Two-electron density-matrix bounds for triplet LiN, (4e, 5o)

The bond length is set to 1.85 Å. H is the Coulomb Hamiltonian of 4 electrons in the 5 natural orbitals of a ³B₁ CASSCF/cc-pVDZ solution, with 3 inner orbitals (3 a₁) kept full. This finite model is defined by its integrals in double precision, and its lower bounds say nothing about the continuum.

Orbitals (C2v labels; main atomic weights; outer means beyond the valence shells):
1 (b₂): N 2pπ
2 (a₁): N 2pσ
3 (b₁): N 2pπ
4 (b₂): π*; Li 2p 59%, N 2p 10%, non-valence 31%
5 (b₁): partly outer N pπ

The determinant Φ with occupations |21100⟩ and unpaired spins up lies at −61.7966 hartree. E is H's lowest triplet eigenvalue, in millihartree (mEh) from there, and −E will be called the correlation energy. How closely does each positivity condition bound E, and what does it forbid?

Energy bounds are rounded outwards (lower ones down, upper ones up). The gaps and percentages that follow come from the printed numbers, and are rounded up where marked ≤ and down where marked ≥.

⟨H⟩ is linear in the one- and two-electron density matrices (the moments), so its minimum under conditions that every state obeys is a lower bound, here certified in interval arithmetic. The minimizing moments are called the optimum. With annihilators a, occupations n = a†a and their total N, ⟨B†B⟩ ≥ 0 for any linear combination B of monomials aa (D), a†a† (Q) or a†a (G). For aaa (T1) or a†aa (T2), the three-electron terms cancel in ⟨B†B + BB†⟩ ≥ 0. With S_z = S = 1, the sum rules are ⟨X(N↑ − 3)⟩ = ⟨X(N↓ − 1)⟩ = ⟨XS₊⟩ = 0 for X = 1 or a†a. They fix 3 ↑↑, 3 ↑↓ and 0 ↓↓ electron pairs, and 1, 8 and 6 hole pairs. The 153 distinct moments fill blocks of these sizes.
operators | A₁ | A₂ | B₁ | B₂
D, Q, ΔS_z = 0 | 9 | 8 | 4 | 4
D, Q, ΔS_z = ±1 | 2 | 4 | 2 | 2
G, ΔS_z = 0 | 18 | 16 | 8 | 8
G, ΔS_z = ±1 | 9 | 8 | 4 | 4
T1, ΔS_z = ±1/2 | 10 | 12 | 14 | 14
T1, ΔS_z = ±3/2 | 2 | 4 | 2 | 2
T2, ΔS_z = ±1/2 | 35 | 36 | 52 | 52
T2, ΔS_z = ±3/2 | 10 | 12 | 14 | 14

H couples Φ by V = 130 mEh to a function with occupations |01120⟩ that lies Δ = 947 above it, so those two alone reach about Δ/2 − √(V² + Δ²/4) = −18. Full CI (12 ³B₁ functions) gives a state Ψ with the leading weights |21100⟩ 0.970, |01120⟩ 0.015, |11011⟩ 0.0087, |11110⟩ 0.0058 and occupations 1.955, 1.000, 0.991, 0.044, 0.009. Ψ proves E ≤ −31.0448 and is numerically exact, so a lower bound's gap to that is its own slack. Among cheaper upper bounds, CISD (11 functions) gives −30.78, with excitations counted by orbital occupations.

In the ladder, Pauli caps each spin orbital at one electron. An eigenvalue is the least value of a condition's mean square over B with coefficients of norm 1, and the last column has those below −10⁻⁵ of the next two conditions, at each optimum.
conditions | E ≥ | gap | gap over −E | seconds | eigenvalues
D | −135.6 | 104.5552 | 337% | 0.04 | Q −0.90, G −2.2
D+Pauli | −100.5 | 69.4552 | 224% | 0.04 | Q −0.51, G −0.82
DQ | −63.2 | 32.1552 | 104% | 0.07 | G −0.085, T1 −0.080
DG | −31.425 | 0.3802 | 1.2% | 0.08 | Q −0.00005, T1 −0.00058
DQG | −31.413 | 0.3682 | 1.2% | 0.1 | T1 −0.00059, T2 −0.00062
DQG+T1 | −31.1294 | 0.0846 | 0.27% | 0.2 | T2 −0.00044
DQG+T2 | −31.0449 | 0.0001 | ≤ 0.00033% | 0.4 | –
DQG+T1+T2 | −31.0449 | 0.0001 | ≤ 0.00033% | 0.5 | –

The D+Pauli optimum violates Q, for example on orbital 1 [N 2pπ]. For B = a†₁↑a†₁↓, B†B = (1−n₁↑)(1−n₁↓) = 1 − n₁↑ − n₁↓ + n₁↑n₁↓ has the mean 0.015 in Ψ, but −0.504 in that optimum. In all, Q closes 54% of the D+Pauli gap. Imposing this inequality alone gives E ≥ −100.1, or 1.1% of the gain from Q.

The DQ optimum violates G, for example on orbitals 1, 3 [N 2pπ], 4 [π*] and 5 [partly outer N pπ]. Take B₁ = a†₅↑a₃↑, B₂ = a†₄↓a₁↓ and B₃ = a†₁↑a₄↑.
rounded mean of | Ψ | DQ
B₁†B₁ = n₃↑(1−n₅↑) = n₃↑ − n₃↑n₅↑ | 0.989 | 0.966
B₂†B₂ = n₁↓(1−n₄↓) = n₁↓ − n₁↓n₄↓ | 0.975 | 0.845
B₃†B₃ = (1−n₁↑)n₄↑ = n₄↑ − n₁↑n₄↑ | 0.020 | 0.035
B₁†B₂ = a†₃↑a₅↑a†₄↓a₁↓ = −a†₃↑a†₄↓a₅↑a₁↓ | −0.007 | −0.001
B₁†B₃ = a†₃↑a₅↑a†₁↑a₄↑ = a†₁↑a†₃↑a₅↑a₄↑ | 0.056 | 0.180
B₂†B₃ = a†₁↓a₄↓a†₁↑a₄↑ = a†₁↑a†₁↓a₄↓a₄↑ | −0.120 | −0.170
For B = B₁ − B₂ − 4B₃, the last column gives ⟨B†B⟩ = 0.966 + 0.845 + 16×0.035 + 2×0.001 − 8×0.180 − 8×0.170 = −0.427, against 0.890 in Ψ. In all, G closes 99% of the DQ gap. Imposing this 3×3 block alone gives E ≥ −59.2, or 13% of the gain from G. All of G on these 4 orbitals gives E ≥ −31.438, or 99.9% of that gain.

The DG optimum violates Q, for example on orbitals 1, 3 [N 2pπ], 4 [π*] and 5 [partly outer N pπ]. Take B₁ = a†₃↑a†₅↑ and B₂ = a†₁↑a†₄↑.
rounded mean of | Ψ | DG
B₁†B₁ = (1−n₃↑)(1−n₅↑) = 1 − n₃↑ − n₅↑ + n₃↑n₅↑ | 0.00158 | 0.00146
B₂†B₂ = (1−n₁↑)(1−n₄↑) = 1 − n₁↑ − n₄↑ + n₁↑n₄↑ | 0.00024 | 0.00020
B₁†B₂ = a₅↑a₃↑a†₁↑a†₄↑ = a†₁↑a†₄↑a₅↑a₃↑ | 0.00059 | 0.00062
In the last column the cross term's size exceeds the Cauchy–Schwarz limit √(0.00146×0.00020) = 0.00054. For B = B₁ − 2B₂, ⟨B†B⟩ = 0.00146 + 4×0.00020 − 4×0.00062 = −0.00022, against 0.00018 in Ψ. In all, Q closes 3.2% of the DG gap. Imposing this 2×2 block alone gives E ≥ −31.420, or 42% of the gain from Q. All of Q on these 4 orbitals gives E ≥ −31.417, or 67% of that gain.

The DQG optimum violates T1, for example on orbitals 1, 3 [N 2pπ], 4 [π*] and 5 [partly outer N pπ]. Take B₁ = a₅↑a₄↓a₄↑, B₂ = a₄↑a₃↑a₁↓ and B₃ = a₄↓a₃↑a₁↑ (braces are anticommutators).
rounded mean of | Ψ | DQG
{B₁†, B₁} = n₄↑n₄↓n₅↑ + (1−n₄↑)(1−n₄↓)(1−n₅↑) = 1 − n₄↑ − n₄↓ − n₅↑ + n₄↑n₄↓ + n₄↑n₅↑ + n₄↓n₅↑ | 0.97042 | 0.96987
{B₂†, B₂} = n₁↓n₃↑n₄↑ + (1−n₁↓)(1−n₃↑)(1−n₄↑) | 0.00661 | 0.00677
{B₃†, B₃} = n₁↑n₃↑n₄↓ + (1−n₁↑)(1−n₃↑)(1−n₄↓) | 0.00483 | 0.00492
{B₁†, B₂} = [n₄↑ + (1−n₄↑)]a†₄↓a†₅↑a₃↑a₁↓ = a†₄↓a†₅↑a₃↑a₁↓ | 0.07178 | 0.07346
{B₁†, B₃} = −[n₄↓ + (1−n₄↓)]a†₄↑a†₅↑a₃↑a₁↑ = −a†₄↑a†₅↑a₃↑a₁↑ | −0.05591 | −0.05873
{B₂†, B₃} = [n₃↑ + (1−n₃↑)]a†₁↓a†₄↑a₄↓a₁↑ = a†₁↓a†₄↑a₄↓a₁↑ | −0.00269 | −0.00275
For B = B₁ − 7B₂ + 7B₃, the last column gives ⟨B†B + BB†⟩ = 0.96987 + 49×0.00677 + 49×0.00492 − 14×0.07346 − 14×0.05873 + 98×0.00275 = −0.03848, against 0.00694 in Ψ. In all, T1 closes 77% of the DQG gap. Imposing this 3×3 block alone gives E ≥ −31.336, or 27% of the gain from T1. All of T1 on these 4 orbitals gives E ≥ −31.1354, or 98% of that gain.

The DQG optimum violates T2, for example on orbitals 1, 3 [N 2pπ], 4 [π*] and 5 [partly outer N pπ]. Take B₁ = a†₄↓a₃↑a₁↑, B₂ = a†₁↓a₅↑a₁↑ and B₃ = a†₄↓a₅↑a₄↑.
rounded mean of | Ψ | DQG
{B₁†, B₁} = n₁↑n₃↑(1−n₄↓) + (1−n₁↑)(1−n₃↑)n₄↓ = n₄↓ + n₁↑n₃↑ − n₁↑n₄↓ − n₃↑n₄↓ | 0.97192 | 0.97137
{B₂†, B₂} = n₁↑(1−n₁↓)n₅↑ + (1−n₁↑)n₁↓(1−n₅↑) | 0.00661 | 0.00678
{B₃†, B₃} = n₄↑(1−n₄↓)n₅↑ + (1−n₄↑)n₄↓(1−n₅↑) | 0.00483 | 0.00493
{B₁†, B₂} = −[n₁↑ + (1−n₁↑)]a†₁↓a†₃↑a₅↑a₄↓ = −a†₁↓a†₃↑a₅↑a₄↓ | −0.07178 | −0.07346
{B₁†, B₃} = [(1−n₄↓) + n₄↓]a†₁↑a†₃↑a₅↑a₄↑ = a†₁↑a†₃↑a₅↑a₄↑ | 0.05591 | 0.05873
{B₂†, B₃} = [n₅↑ + (1−n₅↑)]a†₁↑a†₄↓a₄↑a₁↓ = a†₁↑a†₄↓a₄↑a₁↓ | −0.00269 | −0.00275
For B = B₁ + 7B₂ − 7B₃, the last column gives ⟨B†B + BB†⟩ = 0.97137 + 49×0.00678 + 49×0.00493 − 14×0.07346 − 14×0.05873 + 98×0.00275 = −0.03600, against 0.00844 in Ψ. In all, T2 closes 99.97% of the DQG gap. Imposing this 3×3 block alone gives E ≥ −31.347, or 18% of the gain from T2. All of T2 on these 4 orbitals gives E ≥ −31.0451, or 99.9% of that gain.

T2 closes 99.9% of the DQG+T1 gap. Its eigenvalue −0.00044 at that optimum belongs to B = 0.52 a†₄↑a₅↑a₁↑ − 0.37 n₅↓a₃↑ − 0.37 n₄↓a₃↑ + 0.31 n₁↓a₃↑ + 0.30 n₃↓a₃↑ + …

The optima's moments, here and above, are uncertified. In this selection, n with no arrow counts both spins, and S is an orbital's spin.
rounded mean of | Ψ | DQG+T1+T2 | DQG+T1 | DQG | DQ
n₁ | 1.955 | 1.955 | 1.939 | 1.948 | 1.810
n₂ | 1.000 | 1.000 | 1.000 | 1.000 | 0.994
n₃ | 0.991 | 0.991 | 1.007 | 0.997 | 1.085
n₄ | 0.044 | 0.044 | 0.044 | 0.045 | 0.072
n₅ | 0.009 | 0.009 | 0.010 | 0.010 | 0.039
a†₄↑a†₄↓a₁↓a₁↑ | −0.120 | −0.120 | −0.118 | −0.121 | −0.170
a†₅↑a†₅↓a₁↓a₁↑ | −0.009 | −0.009 | −0.009 | −0.011 | −0.008
S₂·S₃ | 0.248 | 0.248 | 0.244 | 0.246 | 0.211
S₁·S₄ | −0.005 | −0.005 | −0.005 | −0.005 | 0.002

So −31.0449 ≤ E ≤ −31.0448. CISD provably holds at least 30.78/31.413 ≥ 97.9% of the correlation energy by DQG, and 30.78/31.0449 ≥ 99.1% by DQG+T1+T2.